Is the CCSD density matrix that of any state? H₂GeS with Ge–H1 at 3.1 Å, (8e, 8o)

The model geometry is planar C2v, with these bond lengths in Å: Ge–S 2.03; each Ge–H 1.54. Angle: H1–Ge–H2 111°. From there Ge–H1 is set to 3.1 Å, the pieces moving rigidly. H is the Coulomb Hamiltonian of 8 electrons in the 8 natural orbitals of a ¹A′ CASSCF/cc-pVDZ solution, with 21 inner orbitals (16 a′, 5 a″) kept full. This finite model is defined by its integrals in double precision, and its lower bounds say nothing about the continuum.

Orbitals (Cs labels; main atomic weights):
1 (a′): σ(Ge–H2); Ge 4s 40%, H2 1s 40%
2 (a′): σ(Ge–S); S 3p 55%, Ge 4p 25%
3 (a″): π(Ge–S); S 3p 72%, Ge 4p 27%
4 (a′): σ(Ge–H1); H1 1s 52%, Ge 4p 26%
5 (a′): σ*(Ge–H1); H1 1s 47%, Ge 4p 22%
6 (a″): π*(Ge–S); Ge 4p 68%, S 3p 28%
7 (a′): σ*(Ge–S, Ge–H2); Ge 4p 49%, S 3p 17%, non-valence 14%
8 (a′): σ*(Ge–S, Ge–H2); Ge 4p 29%, H2 1s 27%, Ge 4s 17%, non-valence 13%

The determinant Φ with occupations |22220000⟩ lies at −2473.8448 hartree. E is H's lowest singlet eigenvalue, in millihartree (mEh) from there, and −E will be called the correlation energy. Which positivity conditions do the CCSD moments break, and does that take the CCSD energy below E?

Energy bounds are rounded outwards (lower ones down, upper ones up), and the Hartree–Fock, MP2, CCSD and CCSD(T) energies towards E. The bounds' gaps, and the percentages that follow, come from the printed numbers.

⟨H⟩ is linear in the one- and two-electron density matrices (the moments), so its minimum under conditions that every state obeys is a lower bound, here certified in interval arithmetic. The minimizing moments are called the optimum. With annihilators a, occupations n = a†a and their total N, ⟨B†B⟩ ≥ 0 for any linear combination B of monomials aa (D), a†a† (Q) or a†a (G). For aaa (T1) or a†aa (T2), the three-electron terms cancel in ⟨B†B + BB†⟩ ≥ 0. The moments are spin-invariant, and obey the sum rules ⟨X(N − 8)⟩ = ⟨XS_z⟩ = 0 for X = 1 or a†a.

Full CI (924 ¹A′ functions) gives a state Ψ with the leading weights |22220000⟩ 0.703, |22202000⟩ 0.229, |22020200⟩ 0.015, |21121100⟩ 0.0066, |22002200⟩ 0.0049, |21120110⟩ 0.0042. Ψ proves E ≤ −146.242 and is numerically exact, so a lower bound's gap to that is its own slack. MP2, CCSD (iterated from the CISD amplitudes) and CCSD(T) are floating-point values for the same H, on the restricted Hartree–Fock solution that Φ relaxes to. Its HOMO–LUMO gap is 0.27 hartree. In mEh from Φ, it lies at −2.061, MP2 at −85.913, CCSD at −140.678 and CCSD(T) at −145.479.

The CCSD moments are symmetrized matrix elements between its left (Λ) and right states. They obey the sum rules and give its energy, but since the two states differ, squares need not be positive. Like the optima, they are uncertified. In this selection, n with no arrow counts both spins, and S is an orbital's spin.
rounded mean of | Ψ | CCSD | DQG+T1+T2 | DQG
n₁ | 1.976 | 1.979 | 1.976 | 1.967
n₂ | 1.962 | 1.969 | 1.960 | 1.955
n₃ | 1.934 | 1.943 | 1.932 | 1.915
n₄ | 1.505 | 1.536 | 1.504 | 1.501
n₅ | 0.507 | 0.472 | 0.509 | 0.517
n₆ | 0.070 | 0.060 | 0.073 | 0.085
n₇ | 0.023 | 0.021 | 0.024 | 0.030
n₈ | 0.022 | 0.020 | 0.022 | 0.030
a†₅↑a†₅↓a₄↓a₄↑ | −0.418 | −0.413 | −0.418 | −0.420
a†₆↑a†₆↓a₃↓a₃↑ | −0.140 | −0.139 | −0.141 | −0.154
a†₈↑a†₈↓a₁↓a₁↑ | −0.053 | −0.054 | −0.054 | −0.077
S₃·S₆ | −0.012 | −0.008 | −0.012 | −0.011
S₂·S₅ | −0.006 | −0.004 | −0.006 | −0.005

An eigenvalue is the least value of a condition's mean square over B with coefficients of norm 1. For the CCSD moments:
condition | eigenvalue | its operator B
D | −0.00040 | 0.49 a₈↓a₅↑ − 0.49 a₈↑a₅↓ + 0.43 a₈↓a₈↑ + 0.38 a₇↓a₇↑ + 0.22 a₇↓a₅↑ + …
Q | −0.00039 | 0.69 a†₃↑a†₃↓ + 0.40 a†₁↑a†₄↓ − 0.40 a†₁↓a†₄↑ − 0.25 a†₂↑a†₄↓ + 0.25 a†₂↓a†₄↑ + …
G | −0.0012 | 0.45 a†₃↑a₆↑ + 0.45 a†₃↓a₆↓ − 0.39 a†₂↑a₅↑ − 0.39 a†₂↓a₅↓ − 0.20 a†₄↑a₇↑ + …
T1 | −0.00016 | 0.46 a₆↓a₆↑a₂↑ − 0.34 a₇↑a₆↑a₃↓ + 0.29 a₆↓a₅↑a₃↑ + 0.26 a₈↓a₆↑a₃↑ − 0.26 a₆↓a₆↑a₁↑ + …
T2 | −0.0042 | 0.52 a†₄↓a₅↓a₅↑ − 0.42 n₅↓a₄↑ − 0.42 n₅↑a₄↑ + 0.38 n₄↓a₄↑ − 0.16 n₈↑a₄↑ + …

CCSD violates D, for example on orbitals 5 [σ*(Ge–H1)], 6 [π*(Ge–S)] and 7 [σ*(Ge–S, Ge–H2)]. Take B₁ = a₇↑a₆↑ and B₂ = a₆↑a₅↑.
rounded mean of | Ψ | CCSD
B₁†B₁ = n₆↑n₇↑ | 0.00183 | 0.00110
B₂†B₂ = n₅↑n₆↑ | 0.00987 | 0.00061
B₁†B₂ = −n₆↑a†₇↑a₅↑ | 0.00145 | 0.00092
In the last column the cross term's size exceeds the Cauchy–Schwarz limit √(0.00110×0.00061) = 0.00082. For B = B₁ − B₂, ⟨B†B⟩ = 0.00110 + 0.00061 − 2×0.00092 = −0.00013, against 0.00880 in Ψ.

CCSD violates Q, for example on orbitals 2 [σ(Ge–S)], 3 [π(Ge–S)] and 4 [σ(Ge–H1)]. Take B₁ = a†₂↑a†₃↑ and B₂ = a†₃↑a†₄↑.
rounded mean of | Ψ | CCSD
B₁†B₁ = (1−n₂↑)(1−n₃↑) = 1 − n₂↑ − n₃↑ + n₂↑n₃↑ | 0.00335 | 0.00176
B₂†B₂ = (1−n₃↑)(1−n₄↑) = 1 − n₃↑ − n₄↑ + n₃↑n₄↑ | 0.00799 | 0.00027
B₁†B₂ = (1 − n₃↑)a†₄↑a₂↑ | 0.00039 | 0.00085
In the last column the cross term's size exceeds the Cauchy–Schwarz limit √(0.00176×0.00027) = 0.00069. For B = B₁ − 2B₂, ⟨B†B⟩ = 0.00176 + 4×0.00027 − 4×0.00085 = −0.00056, against 0.03375 in Ψ.

CCSD violates G, for example on orbitals 3 [π(Ge–S)], 4 [σ(Ge–H1)], 5 [σ*(Ge–H1)], 6 [π*(Ge–S)] and 8 [σ*(Ge–S, Ge–H2)]. Take B₁ = a†₆↑a₄↓, B₂ = a†₃↑a₅↓ and B₃ = a†₃↑a₈↓.
rounded mean of | Ψ | CCSD
B₁†B₁ = n₄↓(1−n₆↑) = n₄↓ − n₄↓n₆↑ | 0.725610 | 0.738090
B₂†B₂ = (1−n₃↑)n₅↓ = n₅↓ − n₃↑n₅↓ | 0.010743 | 0.001818
B₃†B₃ = (1−n₃↑)n₈↓ = n₈↓ − n₃↑n₈↓ | 0.001116 | 0.000714
B₁†B₂ = a†₄↓a₆↑a†₃↑a₅↓ = a†₃↑a†₄↓a₆↑a₅↓ | 0.009841 | 0.010091
B₁†B₃ = a†₄↓a₆↑a†₃↑a₈↓ = −a†₃↑a†₄↓a₈↓a₆↑ | 0.006677 | 0.005870
B₂†B₃ = (1 − n₃↑)a†₅↓a₈↓ | −0.001149 | −0.001027
For B = B₁ − 29B₂ − 45B₃, the last column gives ⟨B†B⟩ = 0.738090 + 841×0.001818 + 2025×0.000714 − 58×0.010091 − 90×0.005870 − 2610×0.001027 = −0.081170, against 7.849775 in Ψ.

The lower bounds L are:
conditions | L | gap over −E | seconds
DQ | −408.620 | 179% | 0.4
DQG | −160.695 | 9.9% | 0.6
DQG+T1 | −151.789 | 3.8% | 1.3
DQG+T1+T2 | −146.917 | 0.46% | 8.5
Each comes with an identity ⟨H⟩ − L = a sum of squares, which holds for any moments that obey the sum rules. Split by condition, the certificates found give, in mEh:
certificate | moments | D | Q | G | T1 | T2 | rounding | ⟨H⟩ − L
DQ | Ψ | 102.088 | 160.289 | – | – | – | 0.001 | 262.378
DQ | CCSD | 100.804 | 167.138 | – | – | – | 0.000 | 267.942
DQG | Ψ | 2.265 | 2.148 | 10.040 | – | – | 0.000 | 14.453
DQG | CCSD | 2.579 | 2.712 | 14.727 | – | – | −0.001 | 20.017
DQG+T1 | Ψ | 0.300 | 0.318 | 2.074 | 2.854 | – | 0.001 | 5.547
DQG+T1 | CCSD | 0.602 | 0.675 | 5.480 | 4.354 | – | 0.000 | 11.111
DQG+T1+T2 | Ψ | 0.002 | 0.027 | 0.158 | 0.018 | 0.469 | 0.001 | 0.675
DQG+T1+T2 | CCSD | 0.045 | 0.161 | 0.665 | 0.084 | 5.284 | 0.000 | 6.239

CCSD is at least 5.564 mEh above E (about 3.8% of −E), although no state has its moments. CCSD(T) is at least 0.763 mEh above E (about 0.52% of −E). MP2 is at least 60.329 mEh above E (about 41% of −E).